Exactly solvable pieces for the spin-1 Heisenberg model on a modulated checkerboard lattice, J = (1, 1/3, 1/4, 2/3)

Spins 1 sit on an infinite checkerboard lattice with a periodic pattern of couplings. Its 2D cell has four sites (A, B1, B2, C), and B1(1,0) is B1 shifted by (1,0) cells. Each cell's twelve bonds form four symmetry classes:
class 1, J₁ = 1: A–B1, A–B1(1,0), A–B2, A–B2(−1,0) (making one-dimensional strands)
class 2, J₂ = 1/3: B1–C(0,−1), B1–C(−1,−1), B2–C, B2–C(1,0) (making one-dimensional strands)
class 3, J₃ = 1/4: A–C, A–C(0,−1) (making chains)
class 4, J₄ = 2/3: B1–B1(1,0), B2–B2(1,0) (making chains)
H = Σ J Sᵢ·Sⱼ counts each bond once, with ħ = 1. Bound the ground-state energy per site, e.

Decimal bounds are rounded outwards (lower ones down, upper ones up). Gaps and percentages come from the printed numbers.

Let cₖ be the mean of ⟨S·S⟩ over class k. The classes have 1, 1, 1/2 and 1/2 bonds per site, so e = c₁ + (1/3)c₂ + (1/8)c₃ + (1/3)c₄. An operator inequality on a small piece, averaged over its symmetry copies, constrains c₁, c₂, c₃ and c₄ in any state. Minimizing e under such constraints gives a lower bound. A piece's sites are numbered as listed, and a sum of spins shares its letter with its quantum number.

Single bonds allow −2 ≤ c₁, c₂, c₃, c₄ ≤ 1, so e ≥ −43/12, with the optimum c = (−2, −2, −2, −2).

Stars.
(a) On the four-arm star {A, B1, B2, B1(1,0), B2(−1,0)}, K = S₂+S₃+S₄+S₅ and T = S₁+K give S₁·K = (1/2)T(T+1) − (1/2)K(K+1) − 1, with minimum −5 at (K, T) = (4, 3) (next −4 at (3, 2), then −3 at (2, 1)). Its four bonds of class 1 give 4c₁ ≥ −5, which the last optimum's −8 violates.
(b) On the six-arm star {A, B1, B2, C, B1(1,0), B2(−1,0), C(0,−1)}, K = S₂+…+S₇ and T = S₁+K give S₁·K = (1/2)T(T+1) − (1/2)K(K+1) − 1, with minimum −7 at (K, T) = (6, 5) (next −6 at (5, 4), then −5 at (4, 3)). Its bonds 1–2, 1–3, 1–5, 1–6 (class 1) and 1–4, 1–7 (class 3) give 4c₁ + 2c₃ ≥ −7, which the last optimum's −12 violates.
(c) The six-arm star {B1, A, A(−1,0), B1(1,0), B1(−1,0), C(0,−1), C(−1,−1)} has the levels of (b). Its bonds 1–2, 1–3 (class 1), 1–6, 1–7 (class 2) and 1–4, 1–5 (class 4) give 2c₁ + 2c₂ + 2c₄ ≥ −7, which the last optimum's −12 violates.
By (a), (b) and (c), e = (5/48)(4c₁) + (1/16)(4c₁ + 2c₃) + (1/6)(2c₁ + 2c₂ + 2c₄) ≥ −25/48 − 7/16 − 7/6 = −17/8, now at c = (−5/4, −1, −1, −5/4).

Simplices.
(d) On the triangle {A, B1, B1(1,0)}, T = S₁+S₂+S₃ gives S₁·S₂ + S₁·S₃ + S₂·S₃ = (1/2)T(T+1) − 3, with minimum −3 at T = 0 (next −2 at 1, then 0 at 2). Its bonds 1–2, 1–3 (class 1) and 2–3 (class 4) give 2c₁ + c₄ ≥ −3, which the last optimum's −15/4 violates.
(e) On the tetrahedron {A, B2, C, B2(−1,0)}, T = S₁+S₂+S₃+S₄ gives S₁·S₂ + S₁·S₃ + S₁·S₄ + S₂·S₃ + S₂·S₄ + S₃·S₄ = (1/2)T(T+1) − 4, with minimum −4 at T = 0 (next −3 at 1, then −1 at 2). Its bonds 1–2, 1–4 (class 1), 2–3, 3–4 (class 2), 1–3 (class 3) and 2–4 (class 4) give 2c₁ + 2c₂ + c₃ + c₄ ≥ −4, which the last optimum's −27/4 violates.
By c₃ ≤ 1, (a), (d) and (e), e = (1/24)(−c₃) + (1/12)(4c₁) + (1/6)(2c₁ + c₄) + (1/6)(2c₁ + 2c₂ + c₃ + c₄) ≥ −1/24 − 5/12 − 1/2 − 2/3 = −13/8, now at c = (−5/4, −1, 1, −1/2).

Complete multipartite pieces gain nothing, as c = (−5/4, −1, 1, −1/2) still satisfies all 4 inequalities kept for these pieces, which aren't listed here.

Pieces with weighted inner bonds.
(f) On the bow tie {A, B1, B1(1,0), B2, B2(−1,0)}, K = S₂+S₃, L = S₄+S₅, M = K+L and T = S₁+M give 2S₁·M + S₄·S₅ + S₂·S₃ = T(T+1) − M(M+1) + (1/2)L(L+1) + (1/2)K(K+1) − 6, with minimum −8 at (K, L, M, T) = (1, 1, 2, 1), (1, 2, 3, 2) and (2, 2, 4, 3) (next −7 at (0, 1, 1, 0) and (0, 2, 2, 1)), up to swapping like groups of sites. Its bonds 1–2, 1–3, 1–4, 1–5 (class 1) and 2–3, 4–5 (class 4), counted with their weights, give 8c₁ + 2c₄ ≥ −8, which the last optimum's −11 violates.
(g) The bow tie {B1, A, C(0,−1), A(−1,0), C(−1,−1)} has the levels of (f). Its bonds 1–2, 1–4 (class 1), 1–3, 1–5 (class 2) and 2–3, 4–5 (class 3), counted with their weights, give 4c₁ + 4c₂ + 2c₃ ≥ −8, which the last optimum's −7 satisfies.
(h) On the 7-site piece {B1, A, B1(1,0), C(0,−1), A(−1,0), B1(−1,0), C(−1,−1)}, K = S₂+S₃+S₄, L = S₅+S₆+S₇, M = K+L and T = S₁+M give 2S₁·M + S₅·S₆ + S₅·S₇ + S₆·S₇ + S₂·S₃ + S₂·S₄ + S₃·S₄ = T(T+1) − M(M+1) + (1/2)L(L+1) + (1/2)K(K+1) − 8, with minimum −10 at (K, L, M, T) = (1, 1, 2, 1), (1, 2, 3, 2) and (2, 2, 4, 3) (next −9), up to swapping like groups of sites. Its four class-1, four class-2, two class-3 and two class-4 bonds, counted with their weights, give 6c₁ + 6c₂ + 2c₃ + 4c₄ ≥ −10, which the last optimum's −27/2 violates.
By (f), (g) and (h), e = (1/12)(8c₁ + 2c₄) + (1/48)(4c₁ + 4c₂ + 2c₃) + (1/24)(6c₁ + 6c₂ + 2c₃ + 4c₄) ≥ −2/3 − 1/6 − 5/12 = −5/4, now at c = (−7/6, −7/6, 2/3, 2/3).

Trial states give upper bounds.
Put B1 and B2 down and A and C up in every cell. Then 4 of 4, 4 of 4, 0 of 2 and 0 of 2 bonds are antiparallel, so c = (−1, −1, 1, 1) and e ≤ −7/8 = −0.875.
On each antiparallel bond, with i up and j down, now apply exp(−2iθ SˣᵢSʸⱼ), and write s = sin θ, u = cos θ. These gates commute, and a partner of spin S shortens a site's mean spin by u^(2S). Summing 2S over a site's partners gives m = 8. With g = uᵐ⁻¹, a gated bond's ⟨S·S⟩ is multiplied by gᵢgⱼ + s(gᵢ + gⱼ), and any other's by u^(2S) for each partner that its ends don't share:
  c₁ = −u¹⁴ − 2su⁷
  c₂ = −u¹⁴ − 2su⁷
  c₃ = u⁸
  c₄ = u⁸
At s = 0.16, c ≈ (−1.1262, −1.1262, 0.9015, 0.9015) and e ≤ −1.0884.
Or isolate the square {A, A(1,0), B2, B1(1,0)} and the square {B1, B2(−1,−1), C(0,−1), C(−1,−1)}, repeated by (2,0) and (0,1). Rotation-averaged ground states make all other bonds vanish. On {A, A(1,0), B2, B1(1,0)}, K = S₁+S₂, L = S₃+S₄ and T = K+L give K·L = (1/2)T(T+1) − (1/2)L(L+1) − (1/2)K(K+1), with minimum −6 at (K, L, T) = (2, 2, 0). On {B1, B2(−1,−1), C(0,−1), C(−1,−1)}, K = S₁+S₂, L = S₃+S₄ and T = K+L give (1/3)K·L = (1/6)T(T+1) − (1/6)L(L+1) − (1/6)K(K+1), with minimum −2 at (K, L, T) = (2, 2, 0). So e ≤ (−6 − 2)/8 = −1.

Each row keeps the pieces above it, except in the last column. Gaps run from the exact fractions above to the −1.0884 of the gated state, relative to its magnitude.
pieces added | inequalities kept for these pieces (the strongest for each left side) | e ≥ | gap | e ≥ from these and single bonds
single bonds | 8 | −3.5834 | 229% | −3.5834
stars | 25 | −2.1250 | 95% | −2.1250
simplices | 4 | −1.6250 | 49% | −1.8750
complete multipartite pieces | 4 | −1.6250 | 49% | −2.7917
pieces with weighted inner bonds | 259 | −1.2500 | 15% | −1.2500
The last column also rests on:
  c₁ + c₂ + c₃ + c₄ ≥ −6, from equal weights on the square {A, B1, B1(1,0), C(0,−1)} (opposite corners first)
  2c₁ + 2c₂ ≥ −6, from equal weights on the square {A, C, B2, B2(−1,0)} (opposite corners first)
  4c₁ ≥ −6, from equal weights on the square {A, A(1,0), B2, B1(1,0)} (opposite corners first)
  for simplices, e = (1/3)c₁ + (1/24)(−c₃) + (1/6)(2c₁ + c₄) + (1/6)(2c₁ + 2c₂ + c₃ + c₄) ≥ −2/3 − 1/24 − 1/2 − 2/3 = −15/8
  for complete multipartite pieces, e = (5/24)c₄ + (1/8)(c₁ + c₂ + c₃ + c₄) + (5/48)(2c₁ + 2c₂) + (1/6)(4c₁) ≥ −5/12 − 3/4 − 5/8 − 1 = −67/24
Of the inequalities kept in all rows together, 281 aren't printed above, as no bound in the table needs them.

So −1.2500 ≤ e ≤ −1.0884. The gated state leaves slack 0.7934 in (f), 0.7934 in (g) and 1.8946 in (h). Multiplied by 1/12, 1/48 and 1/24, that is 41%, 10% and 49% of the gap of 0.1616. With e ≤ −1.0884, single bonds and the lettered inequalities force −1.250 ≤ c₁ ≤ −0.424; −1.555 ≤ c₂ ≤ 0.985.

Varying J₂ alone also uses:
  6c₁ + 4c₄ ≥ −8, from weights 2 (1–2, 1–3, 1–4, 1–5) and 1 (2–3, 4–5) on the bow tie {B1, A, B1(1,0), A(−1,0), B1(−1,0)}
  8c₂ + 2c₄ ≥ −8, from weights 2 (1–2, 1–3, 1–4, 1–5) and 1 (2–3, 4–5) on the bow tie {C, B2, B2(−1,0), B1(0,1), B1(1,1)}
  8c₁ + 4c₃ + 2c₄ ≥ −12, from weights 2 (1–2, 1–3, 1–4, 1–5, 1–6, 1–7) and 1 (4–5, 6–7) on the 7-site piece {A, C, C(0,−1), B1, B1(1,0), B2, B2(−1,0)}
  8c₁ + 4c₂ + 4c₃ + 2c₄ ≥ −10, from weights 2 (1–2, 1–3, 1–4, 1–5, 1–6, 1–7) and 1 (2–3, 2–4, 3–4, 5–6, 5–7, 6–7) on the 7-site piece {A, B1, B1(1,0), C(0,−1), B2, C, B2(−1,0)}
  12c₁ + 4c₂ + 6c₃ + 2c₄ ≥ −15, from weights 3 (1–2, 1–3, 1–4, 1–5, 1–6, 1–7) and 1 (2–3, 2–4, 3–4, 5–6, 5–7, 6–7) on the 7-site piece {A, B1, B1(1,0), C(0,−1), B2, C, B2(−1,0)}
The bound is then a broken line:
J₂ | optimal c | e ≥
0 to 1/12 | (−4/5, 11/20, −1, −4/5) | −143/120 + (11/20)J₂
1/12 to 1/8 | (−4/5, 2/5, −9/10, −4/5) | −283/240 + (2/5)J₂
1/8 to 31/120 | (−4/5, −1/4, −1/4, −4/5) | −527/480 − (1/4)J₂
31/120 to 5/6 | (−7/6, −7/6, 2/3, 2/3) | −31/36 − (7/6)J₂
5/6 to 2 | (−5/4, −5/4, 1, 1) | −19/24 − (5/4)J₂